A particle in a wavy disc with the harmonic 1

A hard wall follows (1.25ρ cos t, ρ sin t), with ρ = 1 + 0.3 cos t. Bound the lowest eigenvalue λ of the continuum −∇² inside.

Bounds, including those on the sums u and v, are rounded outwards (lower ones down, upper ones up). Percentages come from the printed bounds.

The area is 1.30625π, so Faber–Krahn gives λ ≥ 4.427. In polar coordinates, these two sums solve −∇²ψ = k²ψ exactly, for k = 2.11 and 2.13:

u = J₀(2.11r) + 0.71 J₁(2.11r) cos θ + 0.41 J₂(2.11r) cos 2θ + 0.18 J₃(2.11r) cos 3θ
v = J₀(2.13r) + 0.72 J₁(2.13r) cos θ + 0.41 J₂(2.13r) cos 2θ + 0.17 J₃(2.13r) cos 3θ

Along the part of the wall that symmetry doesn't repeat, with each term rounded to four decimals and left out if that gives zero:

t | r, θ | u on the wall | v on the wall
0° | 1.625, 0.0° | −0.3693 + 0.1187 + 0.1914 + 0.0679 = 0.0087 | −0.3745 + 0.1106 + 0.1899 + 0.0649 = −0.0091
15° | 1.593, 12.1° | −0.3569 + 0.1358 + 0.1770 + 0.0534 = 0.0093 | −0.3629 + 0.1284 + 0.1759 + 0.0510 = −0.0076
30° | 1.502, 24.8° | −0.3121 + 0.1763 + 0.1288 + 0.0164 = 0.0094 | −0.3201 + 0.1709 + 0.1285 + 0.0157 = −0.0050
45° | 1.372, 38.7° | −0.2224 + 0.2091 + 0.0435 − 0.0229 = 0.0073 | −0.2326 + 0.2066 + 0.0436 − 0.0220 = −0.0044
60° | 1.228, 54.2° | −0.0928 + 0.1966 − 0.0592 − 0.0401 = 0.0045 | −0.1043 + 0.1965 − 0.0595 − 0.0386 = −0.0059
75° | 1.098, 71.5° | 0.0468 + 0.1211 − 0.1364 − 0.0271 = 0.0044 | 0.0350 + 0.1218 − 0.1377 − 0.0262 = −0.0071
90° | 1.000, 90.0° | 0.1609 − 0.1545 = 0.0064 | 0.1496 − 0.1562 = −0.0066
105° | 0.940, 108.5° | 0.2340 − 0.1303 − 0.1142 + 0.0187 = 0.0082 | 0.2231 − 0.1319 − 0.1156 + 0.0181 = −0.0063
120° | 0.908, 125.8° | 0.2728 − 0.2413 − 0.0431 + 0.0199 = 0.0083 | 0.2623 − 0.2444 − 0.0436 + 0.0192 = −0.0065
135° | 0.892, 141.3° | 0.2925 − 0.3224 + 0.0293 + 0.0087 = 0.0081 | 0.2821 − 0.3267 + 0.0297 + 0.0084 = −0.0065
150° | 0.883, 155.2° | 0.3037 − 0.3750 + 0.0853 − 0.0052 = 0.0088 | 0.2935 − 0.3801 + 0.0865 − 0.0051 = −0.0052
165° | 0.877, 167.9° | 0.3106 − 0.4039 + 0.1190 − 0.0154 = 0.0103 | 0.3004 − 0.4095 + 0.1206 − 0.0149 = −0.0034
180° | 0.875, 180.0° | 0.3131 − 0.4131 + 0.1301 − 0.0190 = 0.0111 | 0.3029 − 0.4189 + 0.1318 − 0.0184 = −0.0026

A fine grid with a bound on the second derivative proves u ≥ 0.0039 and v ≤ −0.0025 on the whole wall. As v(0) = 1, a nodal domain of v lies inside, so λ ≤ 2.13² = 4.5369. If u were negative somewhere inside, that nodal domain would have the level 2.11², and so by Faber–Krahn an area of at least 1.298π. For r ≤ 0.1, |Jₘ(x)| ≤ (x/2)ᵐ/m! gives u ≥ J₀(0.211) − 0.078 > 0. The remaining area 1.29625π is too small. So u is positive, and by Barta λ ≥ 2.11² = 4.4521. Linear programs for the coefficients, which must leave a margin for the gaps in the grid, give:

highest order | lower | upper | gap/upper | time
0 | 2.19 | 7.56 | 71% | 0.2 s
1 | 3.42 | 5.79 | 41% | 0.3 s
2 | 4.28 | 4.73 | 9.5% | 0.4 s
4 | 4.492 | 4.505 | 0.29% | 0.5 s
7 | 4.4981 | 4.4995 | 0.031% | 0.9 s

The best lower bound, 4.4981, beats Faber–Krahn by 1.6%.